Quenched free energy of a disordered Ising chain in a field

Ising spins ± sit on an infinite chain. A step adds a spin, with weight x if it equals the last one, times u if it is + or v if it is −. Steps are independently of type A with (u, v) = (1, 5) or B with (u, v) = (5, 1), equally likely, and x = 4 throughout. Bound γ = lim ⟨ln Z⟩/N = −βf per step.

Bounds are rounded outwards (lower ones down, upper ones up), as are the least and greatest ratios below. Gaps come from the printed numbers.

The state is the last spin, + or −. From the old state (row) to the new (column), the transfer matrices are A = [4 5; 1 20] and B = [20 1; 5 4].

By Jensen, averaging Z itself bounds γ from above: (1/2)A + (1/2)B = [12 3; 3 12] has the characteristic polynomial λ² − 24λ + 135 and top eigenvalue 15, so γ ≤ 2.7081. Multiplying each type's matrix by some c > 0 only adds ⟨ln c⟩ to γ, but can improve this annealed bound (Morita). Here that gains nothing. Such weights on runs of 2, 3 and 4 steps give 2.6769, 2.67314 and 2.67245. From below, ln Z is convex in the entries' logarithms, so each entry may be replaced by its geometric mean: [8.94427 2.23607; 2.23607 8.94427] has eigenvalue 11.1803, and γ ≥ 2.4141.

End the product of matrices with the column e = (1, 3), which doesn't change γ. A step M after the k steps W multiplies Z by a weighted mean of the ratios of WMe's components to We's, whatever came earlier. So the mean logarithms of the least and greatest ratio bound γ.
k = 0: Ae = (19, 61): 19 to 61/3; Be = (23, 17): 17/3 to 23. So (1/2) ln 19 + (1/2) ln(17/3) ≤ γ ≤ (1/2) ln(61/3) + (1/2) ln 23, or 2.339 ≤ γ ≤ 3.074.
k = 1: AAe = (381, 1239): 381/19 to 1239/61; ABe = (177, 363): 363/61 to 177/19; BAe = (441, 339): 441/23 to 339/17; BBe = (477, 183): 183/17 to 477/23. So (1/4) ln(381/19) + (1/4) ln(363/61) + (1/4) ln(441/23) + (1/4) ln(183/17) ≤ γ ≤ (1/4) ln(1239/61) + (1/4) ln(177/19) + (1/4) ln(339/17) + (1/4) ln(477/23), or 2.527 ≤ γ ≤ 2.817.
k = 2: AAAe = (7719, 25161): 20.259 to 20.308; AABe = (2523, 7437): 6.002 to 841/127; ABAe = (3459, 7221): 1153/59 to 19.893; ABBe = (2823, 4137): 11.396 to 941/59; BAAe = (8859, 6861): 20.088 to 20.239; BABe = (3903, 2337): 779/113 to 8.851; BBAe = (9159, 3561): 19.201 to 1187/61; BBBe = (9723, 3117): 1039/61 to 20.384. The unrounded ratios give 2.615 ≤ γ ≤ 2.730.
k = 3: AAAAe = (156681, 510939): 20.298 to 20.307; AAABe = (47277, 151263): 6.011 to 6.125; AABAe = (49941, 147879): 19.794 to 19.885; AABBe = (31977, 85563): 11.505 to 12.675; ABAAe = (69741, 146079): 20.162 to 20.230; ABABe = (27297, 50643): 7.013 to 7.892; ABBAe = (54441, 80379): 19.284 to 19.430; ABBBe = (54477, 72063): 17.419 to 19.298; BAAAe = (179541, 139239): 20.266 to 20.295; BAABe = (57897, 42363): 6.174 to 6.536; BABAe = (76401, 46179): 19.574 to 19.760; BABBe = (60597, 30663): 13.120 to 15.526; BBAAe = (184041, 71739): 20.094 to 20.146; BBABe = (80397, 28863): 8.105 to 8.778; BBBAe = (186741, 60039): 19.206 to 19.262; BBBBe = (197577, 61083): 19.596 to 20.321. The unrounded ratios give 2.650 ≤ γ ≤ 2.695.

Gaps are relative to the plain annealed bound's excess over the last row's midpoint, 0.0358.
k | sequences | γ ≥ | γ ≤ | gap | time
3 | 16 | 2.650 | 2.695 | 126% | <0.01 s
4 | 32 | 2.663 | 2.681 | 50% | <0.01 s
5 | 64 | 2.6689 | 2.6758 | 19% | <0.01 s
6 | 128 | 2.6709 | 2.6737 | 7.8% | <0.01 s
7 | 256 | 2.6717 | 2.6729 | 3.4% | <0.01 s
8 | 512 | 2.67210 | 2.67252 | 1.2% | <0.01 s
10 | 2,048 | 2.672279 | 2.672343 | 0.18% | 0.01 s
12 | 8,192 | 2.6723059 | 2.6723157 | 0.027% | 0.05 s
14 | 32,768 | 2.6723100 | 2.6723116 | 0.0045% | 0.2 s
16 | 131,072 | 2.67231068 | 2.67231092 | 0.00067% | 0.7 s

The periodic chain AB = [105 24; 120 81] grows at 2.4986 per step, below γ. Long pure stretches, with eigenvalues 12 + √69 and 12 + √69, give 3.0109, above γ.